From D towards DQG, one inequality at a time: CuF₄⁻, (8e, 8o)

The model geometry is planar D4h, with these bond lengths in Å: each Cu–F 1.73. H is the Coulomb Hamiltonian of 8 electrons in the 8 natural orbitals of a ¹Ag CASSCF/cc-pVDZ solution, with 29 inner orbitals (9 ag, 1 b₁g, 1 b₂g, 2 b₃g, 6 b₁u, 6 b₂u, 4 b₃u) kept full. This finite model is defined by its integrals in double precision, and its lower bounds say nothing about the continuum.

Orbitals (D2h labels; outer means beyond the valence shells):
1 (b₃g), 2 (b₁g), 3 (b₂g), 4 (ag): Cu 3d
5 (b₃u), 6 (b₁u), 7 (b₂u), 8 (au): outer Cu f

The determinant Φ with occupations |22220000⟩ lies at −2036.7818 hartree. E is H's lowest singlet eigenvalue, in millihartree (mEh) from there, and −E will be called the correlation energy. Starting from the D lower bound, how much does each short violated inequality of type Q or G buy?

Energy bounds are rounded outwards (lower ones down, upper ones up). The gaps and percentages that follow come from the printed numbers.

⟨H⟩ is linear in the one- and two-electron density matrices (the moments), so its minimum under conditions that every state obeys is a lower bound, here certified in interval arithmetic. The minimizing moments are called the optimum. With annihilators a, occupations n = a†a and their total N, ⟨B†B⟩ ≥ 0 for any linear combination B of monomials aa (D), a†a† (Q) or a†a (G). The moments are spin-invariant, and obey the sum rules ⟨X(N − 8)⟩ = ⟨XS_z⟩ = 0 for X = 1 or a†a.

Full CI (252 ¹Ag functions) gives a state Ψ with the leading weights |22220000⟩ 0.995, |22111100⟩ 0.00074, |21211010⟩ 0.00074, |21120110⟩ 0.00034, |12120101⟩ 0.00034, |11220011⟩ 0.00034 and occupations 1.999, 1.998, 1.998, 1.997, 0.003, 0.002, 0.002, 0.002. Ψ proves E ≤ −53.01 and is numerically exact, so a lower bound's gap to that is its own slack. D gives E ≥ −1273.0, a gap of 2301% of the correlation energy, and DQG gives E ≥ −57.41 (8.3%, in 0.06 s). Each step below finds a few monomials that expose a violation in the last optimum, imposes the condition on all their combinations (a small block of its matrix), and minimizes again. Progress is given as a share of the way from D to DQG. Moments are uncertified, and those of the D optimum include the occupations 2.329, 1.643, 1.643, 2.329, 0.017, 0.011, 0.011, 0.017.

Step 1. The optimum violates G on orbitals 1, 4 [Cu 3d]. For B = a†₁↑a₄↓, B†B = (1−n₁↑)n₄↓ = n₄↓ − n₁↑n₄↓ has the mean 0.001 in Ψ, but −2.263 in that optimum. Then E ≥ −1130.9, up by 142.1, and 12% of the way.

Step 2. The optimum violates G on orbitals 1, 2, 3, 4 [Cu 3d]. Take B₁ = a†₂↓a₄↓ and B₂ = a†₁↑a₃↑.
rounded mean of | Ψ | after step 1
B₁†B₁ = (1−n₂↓)n₄↓ = n₄↓ − n₂↓n₄↓ | 0.001 | −0.477
B₂†B₂ = (1−n₁↑)n₃↑ = n₃↑ − n₁↑n₃↑ | 0.001 | −0.554
B₁†B₂ = a†₄↓a₂↓a†₁↑a₃↑ = −a†₁↑a†₄↓a₃↑a₂↓ | 0.000 | 1.518
The last column's −0.554 for B₂ is already impossible, and the cross term makes it worse. For B = B₁ − B₂, ⟨B†B⟩ = −0.477 − 0.554 − 2×1.518 = −4.067, against 0.002 in Ψ. Then E ≥ −1068.1, up by 62.8, and 17% of the way.

Step 3. The optimum violates G on orbitals 1, 2, 3, 4 [Cu 3d]. Take B₁ = a†₂↑a₃↑ and B₂ = a†₄↑a₁↑.
rounded mean of | Ψ | after step 2
B₁†B₁ = (1−n₂↑)n₃↑ = n₃↑ − n₂↑n₃↑ | 0.001 | 0.596
B₂†B₂ = n₁↑(1−n₄↑) = n₁↑ − n₁↑n₄↑ | 0.002 | 0.312
B₁†B₂ = a†₃↑a₂↑a†₄↑a₁↑ = −a†₃↑a†₄↑a₂↑a₁↑ | 0.000 | −2.438
In the last column the cross term's size exceeds the Cauchy–Schwarz limit √(0.596×0.312) = 0.431. For B = B₁ + B₂, ⟨B†B⟩ = 0.596 + 0.312 − 2×2.438 = −3.968, against 0.003 in Ψ. Then E ≥ −836.5, up by 231.6, and 36% of the way.

Step 4. The optimum violates G on orbitals 2, 3 [Cu 3d]. For B = a†₃↑a₂↓, B†B = n₂↓(1−n₃↑) = n₂↓ − n₂↓n₃↑ has the mean 0.001 in Ψ, but −1.920 in that optimum. Then E ≥ −804.4, up by 32.1, and 39% of the way.

Step 5. The optimum violates G on orbitals 1, 4 [Cu 3d]. Take B₁ = a†₁↑a₄↓ and B₂ = a†₄↑a₁↓.
rounded mean of | Ψ | after step 4
B₁†B₁ = (1−n₁↑)n₄↓ = n₄↓ − n₁↑n₄↓ | 0.001 | 0.000
B₂†B₂ = n₁↓(1−n₄↑) = n₁↓ − n₁↓n₄↑ | 0.002 | −0.016
B₁†B₂ = a†₄↓a₁↑a†₄↑a₁↓ = −a†₄↑a†₄↓a₁↓a₁↑ | 0.000 | 1.851
The last column's −0.016 for B₂ is already impossible, and the cross term makes it worse. For B = B₁ − B₂, ⟨B†B⟩ = 0.000 − 0.016 − 2×1.851 = −3.718, against 0.003 in Ψ. Then E ≥ −782.9, up by 21.5, and 40% of the way.

Step 6. The optimum violates G on orbitals 1, 2, 3, 4 [Cu 3d]. Take B₁ = a†₄↑a₃↓ and B₂ = a†₁↑a₂↓.
rounded mean of | Ψ | after step 5
B₁†B₁ = n₃↓(1−n₄↑) = n₃↓ − n₃↓n₄↑ | 0.001 | 0.027
B₂†B₂ = (1−n₁↑)n₂↓ = n₂↓ − n₁↑n₂↓ | 0.001 | −0.154
B₁†B₂ = a†₃↓a₄↑a†₁↑a₂↓ = a†₁↑a†₃↓a₄↑a₂↓ | 0.000 | 1.947
The last column's −0.154 for B₂ is already impossible, and the cross term makes it worse. For B = B₁ − B₂, ⟨B†B⟩ = 0.027 − 0.154 − 2×1.947 = −4.021, against 0.002 in Ψ. Then E ≥ −723.1, up by 59.8, and 45% of the way.

Step 7. The optimum violates G on orbital 3 [Cu 3d]. For B = a†₃↑a₃↓, B†B = (1−n₃↑)n₃↓ = n₃↓ − n₃↑n₃↓ has the mean 0.001 in Ψ, but −1.471 in that optimum. Then E ≥ −720.2, up by 2.9, and 45% of the way.

Step 8. The optimum violates G on orbitals 1, 3 [Cu 3d]. For B = a†₃↑a₁↓, B†B = n₁↓(1−n₃↑) = n₁↓ − n₁↓n₃↑ has the mean 0.001 in Ψ, but −1.087 in that optimum. Then E ≥ −705.3, up by 14.9, and 47% of the way.

Step 9. The optimum violates Q on orbitals 1, 2, 3, 4 [Cu 3d]. Take B₁ = a†₁↑a†₄↑ and B₂ = a†₂↑a†₃↑.
rounded mean of | Ψ | after step 8
B₁†B₁ = (1−n₁↑)(1−n₄↑) = 1 − n₁↑ − n₄↑ + n₁↑n₄↑ | 0.000 | −0.290
B₂†B₂ = (1−n₂↑)(1−n₃↑) = 1 − n₂↑ − n₃↑ + n₂↑n₃↑ | 0.000 | −0.296
B₁†B₂ = a₄↑a₁↑a†₂↑a†₃↑ = a†₂↑a†₃↑a₄↑a₁↑ | 0.000 | 0.693
The last column's −0.296 for B₂ is already impossible, and the cross term makes it worse. For B = B₁ − B₂, ⟨B†B⟩ = −0.290 − 0.296 − 2×0.693 = −1.972, against 0.000 in Ψ. Then E ≥ −641.2, up by 64.1, and 52% of the way.

Step 10. The optimum violates G on orbital 2 [Cu 3d]. For B = a†₂↑a₂↓, B†B = (1−n₂↑)n₂↓ = n₂↓ − n₂↑n₂↓ has the mean 0.001 in Ψ, but −0.725 in that optimum. Then E ≥ −632.1, up by 9.1, and 53% of the way.

Some later steps, taken in the same way:
step | type | the block's lowest eigenvalue | E ≥ | of the way | gap over −E
15 | G | −0.99 | −522.7 | 62% | 886%
20 | G | −0.011 | −360.7 | 75% | 580%
30 | G | −0.0037 | −295.5 | 80% | 457%
40 | G | −0.0032 | −266.6 | 83% | 403%

At step 10, withdrawing the block of step 1, 2, 3, 4, 5, 6, 7, 8, 9 or 10 would cost under 0.1, 157.1, 205.6, 50.6, 49.9, 87.6, 13.9, 10.3, 66.3 or 9.1 mEh. After step 40, the whole matrices still have an eigenvalue of −0.012 in Q and −0.15 in G.